Rydberg blockade on a 6×4 array, at detuning Δ = 2

24 atoms sit on a square grid of spacing 1:
  1  2  3  4
  5  6  7  8
  9 10 11 12
 13 14 15 16
 17 18 19 20
 21 22 23 24
A radius of 1.2 blockades 38 pairs. No such pair may be doubly excited. In units of half the Rabi frequency, H = −Σ σˣᵢ − Δk on the allowed configurations, where k counts excited atoms and Δ = 2. Bound the lowest energy E₀.

Bounds, including those on Hψ/ψ, ⟨k⟩ and the cliques' levels, are rounded outwards (lower ones down, upper ones up). Widths come from the printed bounds.

Keeping the blockade only inside the cliques {1,5}, {2,6}, {3,7}, {4,8}, {9,10}, {11,12}, {13,14}, {15,16}, {17,21}, {18,19}, {20,24}, {22,23} enlarges the space, which can only lower the energy. Each clique is then a superatom whose drive grows as √size, with lowest level −(2 + √(4 + 4×2))/2 > −2.733, so E₀ ≥ −12×2.733 = −32.796.

Off-diagonal elements are ≤ 0, so E₀ ≥ min Hψ/ψ for any ψ > 0 (Barta). The N(k) configurations with k excitations leave at most F(k) atoms free to be excited. Take ψ = 1.36ᵏ. Then Hψ/ψ (last column) is lowest for an excited set that leaves the most free:
k | N | such a set | its free atoms | F | −k/1.36 − 2k − 1.36F ≥
0 | 1 | {} | {1…24} | 24 | −32.64
1 | 24 | {1} | {3,4,6…24} | 21 | −31.3
2 | 238 | {1,3} | {6,8…24} | 18 | −29.96
3 | 1276 | {1,3,6} | {8,9,11…24} | 16 | −29.97
4 | 4072 | {1,3,6,8} | {9,11,13…24} | 14 | −29.99
5 | 8052 | {1,3,6,8,9} | {11,14…24} | 12 | −30
6 | 10,010 | {1,3,6,8,9,11} | {14,16…24} | 10 | −30.02
7 | 7836 | {1,3,6,8,9,11,14} | {16,17,19…24} | 8 | −30.03
8 | 3846 | {1,3,6,8,9,11,14,16} | {17,19,21,22,23,24} | 6 | −30.05
9 | 1176 | {1,3,6,8,9,11,14,16,17} | {19,22,23,24} | 4 | −30.06
10 | 226 | {1,3,6,8,9,11,14,16,19,24} | {17,21,22} | 3 | −31.44
11 | 28 | {1,3,6,8,9,11,14,16,17,19,22} | {24} | 1 | −31.45
12 | 2 | {1,3,6,8,9,11,14,16,17,19,22,24} | {} | 0 | −32.83
So this ψ gives E₀ ≥ −32.83. From above, ψ = 3.5ᵏ weights the rows by N×12.25ᵏ, mostly k = 8 (2.6%), k = 9 (9.6%), k = 10 (22.7%), k = 11 (34.5%) and k = 12 (30.1%). The unrounded weights give ⟨k⟩ ≥ 10.784, so E₀ ≤ −(2 + 2/3.5)⟨k⟩ ≤ −27.73.

Now let ψ be any function of k. Barta gives E₀ ≥ −30.67 if every ratio r(k) = ψ(k+1)/ψ(k) has F(k)r(k) ≤ 30.67 − 2k − k/r(k−1). Rounding each down:
  r(0) = 30.67/24 → 1.277
  r(1) = (30.67 − 2 − 1/1.277)/21 → 1.327
  r(2) = (30.67 − 4 − 2/1.327)/18 → 1.397
  r(3) = (30.67 − 6 − 3/1.397)/16 → 1.407
  r(4) = (30.67 − 8 − 4/1.407)/14 → 1.416
  r(5) = (30.67 − 10 − 5/1.416)/12 → 1.428
  r(6) = (30.67 − 12 − 6/1.428)/10 → 1.446
  r(7) = (30.67 − 14 − 7/1.446)/8 → 1.478
  r(8) = (30.67 − 16 − 8/1.478)/6 → 1.542
  r(9) = (30.67 − 18 − 9/1.542)/4 → 1.708
  r(10) = (30.67 − 20 − 10/1.708)/3 → 1.605
  r(11) = (30.67 − 22 − 11/1.605)/1 → 1.816
and finally 30.67 − 24 − 12/1.816 ≈ 0.062 ≥ 0. This is a tridiagonal eigenproblem with squared off-diagonals (k+1)F(k) = 24, 42, 54, 64, 70, 72, 70, 64, 54, 40, 33, 12. Rayleigh's upper bound replaces F(k) by its mean (k+1)N(k+1)/N(k), giving 24, 2²×238/24 ≈ 39.7, 3²×1276/238 ≈ 48.3, 4²×4072/1276 ≈ 51.1, 5²×8052/4072 ≈ 49.4, 6²×10010/8052 ≈ 44.8, 7²×7836/10010 ≈ 38.4, 8²×3846/7836 ≈ 31.4, 9²×1176/3846 ≈ 24.8, 10²×226/1176 ≈ 19.2, 11²×28/226 ≈ 15.0, 12²×2/28 ≈ 10.3.

Barta's and Rayleigh's bounds, each optimized separately, with parameters counted after symmetry and widths relative to the 4.9912 that driving provably gains below −24:
  ψ(k), from the two tridiagonal eigenvalues (12 parameters): [−30.6650, −27.7506], 58%
  a factor per excited atom (6 parameters, 0.1 s): [−32.7847, −27.9347], 97.2%
  × a function of k (17 parameters, 0.3 s): [−30.6351, −27.9427], 54%
  × a factor per free atom (23 parameters, 1 s): [−29.2078, −28.8063], 8.0%
  × pair factors at distance 2 in the blockade graph (37 parameters, 0.8 s): [−29.1190, −28.8433], 5.5%
  eigenvector (all 36,787 configurations, 0.1 s): [−28.9913, −28.9912]

Eigenvectors also give E₀ ≥ −26.4769 at Δ = 1.75 and −31.5762 at 2.25. By concavity in Δ, the ground state's ⟨k⟩ lies between 4(28.9912 − 26.4769) = 10.0572 and 4(31.5762 − 28.9912) = 10.34.